Rydberg blockade on a 15-site fragment of the face-centred cubic lattice, at detuning Δ = 6

Among 15 atoms, the blockaded pairs are 1–3, 1–8, 2–3, 2–9, 3–8, 3–9, 3–10, 4–10, 4–11, 4–12, 4–13, 5–6, 5–7, 5–13, 5–14, 5–15, 6–14, 7–15, 8–10, 9–10, 10–11, 10–12, 11–13, 12–13, 13–14, 13–15. No such pair may be doubly excited. In units of half the Rabi frequency, H = −Σ σˣᵢ − Δk on the allowed configurations, where k counts excited atoms and Δ = 6. Bound the lowest energy E₀.

Bounds, including those on Hψ/ψ, ⟨k⟩ and the cliques' levels, are rounded outwards (lower ones down, upper ones up). Widths come from the printed bounds.

Keeping the blockade only inside the cliques {1,3,8}, {2,9}, {4,11,13}, {5,6,14}, {7,15}, {10,12} enlarges the space, which can only lower the energy. Each clique is then a superatom whose drive grows as √size, with lowest level −(6 + √(36 + 4×3))/2 > −6.465 and −(6 + √(36 + 4×2))/2 > −6.317, so E₀ ≥ −3×6.465 − 3×6.317 = −38.346.

Off-diagonal elements are ≤ 0, so E₀ ≥ min Hψ/ψ for any ψ > 0 (Barta). The N(k) configurations with k excitations leave at most F(k) atoms free to be excited. Take ψ = 2.5ᵏ. Then Hψ/ψ (last column) is lowest for an excited set that leaves the most free:
k | N | such a set | its free atoms | F | −k/2.5 − 6k − 2.5F ≥
0 | 1 | {} | {1…15} | 15 | −37.5
1 | 15 | {1} | {2,4,5,6,7,9…15} | 12 | −36.4
2 | 79 | {1,2} | {4,5,6,7,10…15} | 10 | −37.8
3 | 183 | {1,2,6} | {4,7,10,11,12,13,15} | 7 | −36.7
4 | 201 | {1,2,6,7} | {4,10,11,12,13} | 5 | −38.1
5 | 100 | {1,2,6,11,12} | {7,15} | 2 | −37
6 | 17 | {1,2,6,7,10,13} | {} | 0 | −38.4
So this ψ gives E₀ ≥ −38.40. From above, ψ = 5.8ᵏ weights the rows by N×33.64ᵏ, mostly k = 5 (14.7%) and k = 6 (84.3%). The unrounded weights give ⟨k⟩ ≥ 5.834, so E₀ ≤ −(6 + 2/5.8)⟨k⟩ ≤ −37.01.

Now let ψ be any function of k. Barta gives E₀ ≥ −38 if every ratio r(k) = ψ(k+1)/ψ(k) has F(k)r(k) ≤ 38 − 6k − k/r(k−1). Rounding each down:
  r(0) = 38/15 → 2.533
  r(1) = (38 − 6 − 1/2.533)/12 → 2.633
  r(2) = (38 − 12 − 2/2.633)/10 → 2.524
  r(3) = (38 − 18 − 3/2.524)/7 → 2.687
  r(4) = (38 − 24 − 4/2.687)/5 → 2.502
  r(5) = (38 − 30 − 5/2.502)/2 → 3
and finally 38 − 36 − 6/3 ≈ 0 ≥ 0. This is a tridiagonal eigenproblem with squared off-diagonals (k+1)F(k) = 15, 24, 30, 28, 25, 12. Rayleigh's upper bound replaces F(k) by its mean (k+1)N(k+1)/N(k), giving 15, 2²×79/15 ≈ 21.1, 3²×183/79 ≈ 20.8, 4²×201/183 ≈ 17.6, 5²×100/201 ≈ 12.4, 6²×17/100 ≈ 6.12.

Or each excited atom brings its own factor:
atoms | neighbours | factor | true occupation ≈
1, 2, 6, 7 | 1: {3,8} | 3.12 | 0.48
8, 9, 14, 15 | 8: {1,3,10} | 3.12 | 0.48
11, 12 | 11: {4,10,13} | 3.12 | 0.97
4 | 4: {10,11,12,13} | 0.15 | <0.0001
3, 5 | 3: {1,2,8,9,10} | 0.15 | 0.0001
10, 13 | 10: {3,4,8,9,11,12} | 3.12 | <0.0001
Of the 596 configurations, none is worse than the first of these three:
  {3,4,5} excited, none free: −18 − 3/0.15 ≥ −38.000
  {4,5,8,9} excited, none free: −24 − 2/0.15 − 2/3.12 ≥ −37.975
  {3,5,11,12} excited, none free: −24 − 2/0.15 − 2/3.12 ≥ −37.975
So E₀ ≥ −38.000, against −38.40 with one factor.

Barta's and Rayleigh's bounds, each optimized separately, with parameters counted after symmetry and widths relative to the 1.59191 that driving provably gains below −36:
  ψ(k), from the two tridiagonal eigenvalues (6 parameters): [−37.9996, −37.0217], 61%
  a factor per excited atom (6 parameters): [−37.9216, −37.5919], 21%
  × a function of k (11 parameters): [−37.8666, −37.5919], 17%
  × a factor per free atom (16 parameters, 0.1 s): [−37.59226, −37.59191], 0.022%
  × second-neighbour pair factors (23 parameters, 0.1 s): [−37.59208, −37.59191], 0.011%
  eigenvector (all 596 configurations): [−37.59192, −37.59191]

Eigenvectors also give E₀ ≥ −36.155 at Δ = 5.75 and −39.0334 at 6.25. By concavity in Δ, the ground state's ⟨k⟩ lies between 4(37.59191 − 36.155) = 5.74764 and 4(39.0334 − 37.59191) = 5.76596. So a measurement finds one of the 17 maximum independent sets with probability ≥ ⟨k⟩ − 5 ≥ 0.74764 (numerically 0.78).